A trapped electron with 22 nuclei, in a field

An electron spin 1/2 has H = 400 Sᶻ + Σ A S·I (model values, MHz) with 6 × ³⁵Cl (I = 3/2, A = 40), 8 × ¹⁹F (I = 1/2, A = 8) and 8 × ³⁵Cl (I = 3/2, A = 2). Bound the lowest energy E at M = Sᶻ + Σ Iᶻ = −21/2, 1/2 and 25/2.

Bounds are rounded outwards (lower ones down, upper ones up), and the pieces' minima and the coefficients in Hψ/ψ are rounded down. Gains and percentages come from the printed bounds.

A star of bonds has no sign problem, so by Perron–Frobenius each group's total spin K is maximal in the lowest state, K = (9, 4, 12). Give each a piece A S·K + βSᶻ − μm, with m = Sᶻ + Kᶻ. These sum to H − μM if Σβ = 400 + 2μ, and then E ≥ μM + the sum of their minima. Their lower Breit–Rabi levels are −A/4 − μm − ½√(A²(K+½)² + 2Aβm + β²), or AK/2 ± β/2 − μm in the stretched states m = ±(K+½). With μ = 0, β = (325, 60, 15) gives E ≥ −353.157 − 47.432 − 20.122 = −420.711 at every M.

Barta's bound is E ≥ min Hψ/ψ for any ψ > 0, with the off-diagonal elements made negative. View a group as 2K qubits with n up, and take ψ = Π zⁿ. To the diagonal energy, flip-flops add −Σ|A|z(2K − n)/2 with the electron up, and −Σ|A|n/(2z) with it down.

M = −21/2. The basis state Sᶻ = −1/2, Kᶻ = (6, −4, −12) gives E ≤ −(400 + 40×6 − 8×4 − 2×12)/2 = −292. With μ = −10.5 the minima are:
  A = 40, β = 322, at m = 9/2: −10 + 47.25 − ½√(380² + 115920 + 322²) ≥ −264.414
  A = 8, β = 41, at m = −7/2: −2 − 36.75 − ½√(36² − 2296 + 41²) ≥ −51.798
  A = 2, β = 16, at m = −23/2: −0.5 − 120.75 − ½√(25² − 736 + 16²) ≥ −127.271
So E ≥ −264.414 − 51.798 − 127.271 + 110.25 = −333.233. With z = (1.4, 0.13, 0.03), Hψ/ψ is at least:
  electron up, Σn = 14: −516.88 + 48n₁ + 4.52n₂ + 1.03n₃, least at (0, 0, 14): −502.46
  electron down, Σn = 15: 8 − 34.286n₁ − 34.77n₂ − 34.334n₃, least at (0, 8, 7): −510.498
So E ≥ −510.498 by Barta. Diagonalizing 207 states certifies [−332.898, −332.897], with ⟨Kᶻ⟩ ≈ (5.78, −3.86, −11.98).

M = 1/2. The basis state Sᶻ = −1/2, Kᶻ = (9, 4, −12) gives E ≤ −(400 + 40×9 + 8×4 − 2×12)/2 = −384. With μ = −2.8 the minima are:
  A = 40, β = 294.4, at m = 17/2: −10 + 23.8 − ½√(380² + 200192 + 294.4²) ≥ −314.554
  A = 8, β = 65, at m = 5/2: −2 + 7 − ½√(36² + 2600 + 65²) ≥ −40.059
  A = 2, β = 35, at m = −25/2 (stretched): 12 − 17.5 − 35 ≥ −40.500
So E ≥ −314.554 − 40.059 − 40.500 − 1.4 = −396.513. With z = (1.6, 1.8, 1), Hψ/ψ is at least:
  electron up, Σn = 25: −665.6 + 52n₁ + 11.2n₂ + 2n₃, least at (0, 1, 24): −606.4
  electron down, Σn = 26: 8 − 32.5n₁ − 6.223n₂ − 2n₃, least at (18, 8, 0): −626.784
So E ≥ −626.784 by Barta. Diagonalizing 337 states certifies [−393.7055, −393.7054], with ⟨Kᶻ⟩ ≈ (8.98, 4.00, −11.99).

M = 25/2. The basis state Sᶻ = −1/2, Kᶻ = (9, 4, 0) gives E ≤ −(400 + 40×9 + 8×4)/2 = −396. With μ = −1 the minima are:
  A = 40, β = 257, at m = 17/2: −10 + 8.5 − ½√(380² + 174760 + 257²) ≥ −311.827
  A = 8, β = 51, at m = 7/2: −2 + 3.5 − ½√(36² + 2856 + 51²) ≥ −39.589
  A = 2, β = 90, at m = −3/2: −0.5 − 1.5 − ½√(25² − 540 + 90²) ≥ −47.236
So E ≥ −311.827 − 39.589 − 47.236 − 12.5 = −411.152. With z = (2.6, 17, 72), Hψ/ψ is at least:
  electron up, Σn = 37: −3216 + 72n₁ + 72n₂ + 73n₃, least at (18, 8, 11): −541
  electron down, Σn = 38: 8 − 27.693n₁ − 4.236n₂ − 1.014n₃, least at (18, 8, 12): −536.53
So E ≥ −541 by Barta. Diagonalizing 171 states certifies [−405.7843, −405.7842], with ⟨Kᶻ⟩ ≈ (8.97, 3.98, 0.04).

Each bound's distance from the upper end of E's enclosure, relative to that end's gain below the basis state. The last two bounds optimize a log ψ that is quadratic in the n's:
M | gain | pieces | Barta | quadratic, lower | quadratic, upper
−21/2 | 40.897 | 0.82% | 434% | −332.936 (0.095%) | −332.896 (<0.01%)
1/2 | 9.7054 | 29% | 2402% | −403.12 (97.0%) | −393.7052 (<0.01%)
25/2 | 9.7842 | 55% | 1382% | −415.03 (94%) | −405.7783 (0.060%)